Bounds on the charge gap of an acyclic C₁₁H₁₃ radical in the Pariser–Parr–Pople model

The molecule is C₁₁H₁₃, with the SMILES [CH2]C=C(C=CC=C)C=CC=C. Its 11 carbons, numbered in that order, have one π orbital each, and the 10 bonds are 1–2–…–7, 8–9–10–11 and 3–8. The Hamiltonian is H = −t Σ hᵢⱼ + U Σ nᵢ↑nᵢ↓ + Σ Vᵢⱼ(nᵢ − 1)(nⱼ − 1), where hᵢⱼ = Σσ (c†ᵢσ cⱼσ + h.c.) hops along a bond. Here t = 2.4 eV and U = 11.26 eV. The geometry is idealized as flat, with bonds of 1.4 Å and 120° angles; 1–2–3–4, 8–3–4–5, 2–3–8–9, 3–4–5–6, 4–5–6–7, 3–8–9–10 and 8–9–10–11 are trans. The last sum has each pair of atoms once. At r Å apart, Vᵢⱼ is Ohno's form U/√(1 + (Ur/14.4)²) rounded to 0.01 eV, which at the shortest distances gives 7.59 eV at 1.40 Å, 5.25 eV at 2.425 Å and 4.68 eV at 2.80 Å.

E(N) is the lowest energy of this finite lattice model with N π electrons and any spin. We bound Δ = E(12) + E(10) − 2E(11), the model's ionization energy less its electron affinity.

Bounds are rounded outwards (lower ones down, upper ones up). Differences and percentages come from the printed numbers.

The Hückel levels are ±4.9784, ±3.8833, ±3.3941, ±2.0040, ±1.4833 and 0 eV, so 11 free electrons leave an open shell, with one in the orbital at 0 eV. Atom by atom, the frontier orbital is (0.41, 0, −0.41, 0, 0.41, 0, −0.41, 0, 0.41, 0, −0.41) at 0 eV. The interaction alone is least for occupations such as 11111111110, 11111111111 and 21111111111, with 10, 11 and 12 electrons. The graph is bipartite, so particle–hole symmetry gives E(12) = E(10) + 11.26 eV.

energy | N = 10 | N = 11 | N = 12 | second difference
free electrons | −31.4862 | −31.4862 | −31.4862 | 0.0000
least interaction energy | 0 | 0 | 11.26 | 11.26
best determinant found (upper bounds) | −23.340 | −20.593 | −12.080 | 5.766
Lanczos vector (upper bounds) | −24.862 | −22.077 | −13.602 | 5.690

The Lanczos vectors have spins 0, 1/2 and 0. To prove Δ > 0, lower bounds on E(10) and E(12) must add up to more than 2×(−22.077) = −44.154 eV. For each N we minimize ⟨H⟩ over moments for which ⟨A†B⟩ is a positive semidefinite matrix and ⟨A†(Σnᵢ − N)⟩ = 0, and verify the dual solution in interval arithmetic. For N = 11 every multiplet has a member with total Sᶻ = ½, so that is fixed too. Rung 0 draws A and B from 1, cᵢσ, nᵢ, nᵢ↑nᵢ↓, cᵢ↑cᵢ↓ and the spins Sᵢ, and each later rung adds a family, all together with adjoints, spin-rotated images and i ↔ j.

rung | added | most moments | seconds | E(10) ≥ | E(11) ≥ | E(12) ≥ | Δ ≥ | Δ ≤
0 | – | 462 | 1.2 | −33.392 | −31.487 | −22.132 | −11.370 | 24.510
1 | nᵢ↓cᵢ↑ on the 11 atoms | 627 | 1.4 | −29.124 | −25.862 | −17.864 | −2.834 | 13.260
2 | c†ᵢσ cⱼσ′ and cᵢσ cⱼσ′ on the 10 bonds | 1432 | 8.6 | −26.151 | −22.927 | −14.891 | 3.112 | 7.390
3 | Sᶻᵢcⱼ↑ + S⁻ᵢcⱼ↓ on the 10 bonds | 1932 | 16 | −25.913 | −22.758 | −14.653 | 3.588 | 7.052
4 | nᵢcⱼ↑ on the 10 bonds | 2722 | 45 | −25.596 | −22.549 | −14.336 | 4.222 | 6.634
5 | c†ⱼ↓cᵢ↑cᵢ↓ on the 10 bonds | 3792 | 90 | −25.446 | −22.471 | −14.186 | 4.522 | 6.478

Rung 2 is the first to prove Δ > 0. By the last, 11 electrons are favoured over both 10 and 12 for every chemical potential between −22.077 + 25.446 = 3.369 and −14.186 + 22.077 = 7.891 eV. The last brackets on the three energies are 0.584, 0.394 and 0.584 eV wide, which makes that on Δ 1.956 eV wide, or 34% of the trial states' |Δ|.

Rung 4 gives these bounds when it is told less about the sector.

rung 4 with | E(10) ≥ | E(11) ≥ | E(12) ≥ | Δ ≥ | Δ ≤
no condition on Sᶻ | −25.596 | −22.709 | −14.336 | 4.222 | 6.954
only ⟨Σnᵢ⟩ = N | −25.597 | −22.709 | −14.337 | 4.220 | 6.954

These are some of the last rung's uncertified moments, with the trial states' in brackets.

moment | N = 10 | N = 11 | N = 12
⟨n₁⟩ | 0.823 (0.796) | 1.000 (1.000) | 1.177 (1.204)
⟨n₂⟩ | 1.028 (1.046) | 1.000 (1.000) | 0.972 (0.954)
⟨n₃⟩ | 0.854 (0.781) | 1.000 (1.000) | 1.146 (1.219)
⟨n₄⟩ | 0.998 (1.047) | 1.000 (1.000) | 1.002 (0.953)
⟨n₅⟩ | 0.838 (0.805) | 1.000 (1.000) | 1.162 (1.195)
⟨n₆⟩ | 1.000 (1.027) | 1.000 (1.000) | 1.000 (0.973)
⟨n₇⟩ | 0.813 (0.812) | 1.000 (1.000) | 1.187 (1.188)
Σ⟨nᵢ↑nᵢ↓⟩ | 1.587 (1.724) | 1.850 (1.891) | 2.587 (2.724)

For the plain Hubbard model on the same graph, in units of t, rung 3 gives:

model | E(10) | E(11) | E(12) | Δ ≥ | trial Δ | Δ ≤
Hubbard, U = 1t | [−11.116, −11.049] | [−10.704, −10.641] | [−10.116, −10.049] | 0.050 | 0.184 | 0.310
Hubbard, U = 2t | [−9.597, −9.401] | [−8.793, −8.629] | [−7.597, −7.401] | 0.064 | 0.456 | 0.784
Hubbard, U = 4t | [−7.598, −7.148] | [−6.170, −5.884] | [−3.598, −3.148] | 0.572 | 1.472 | 2.044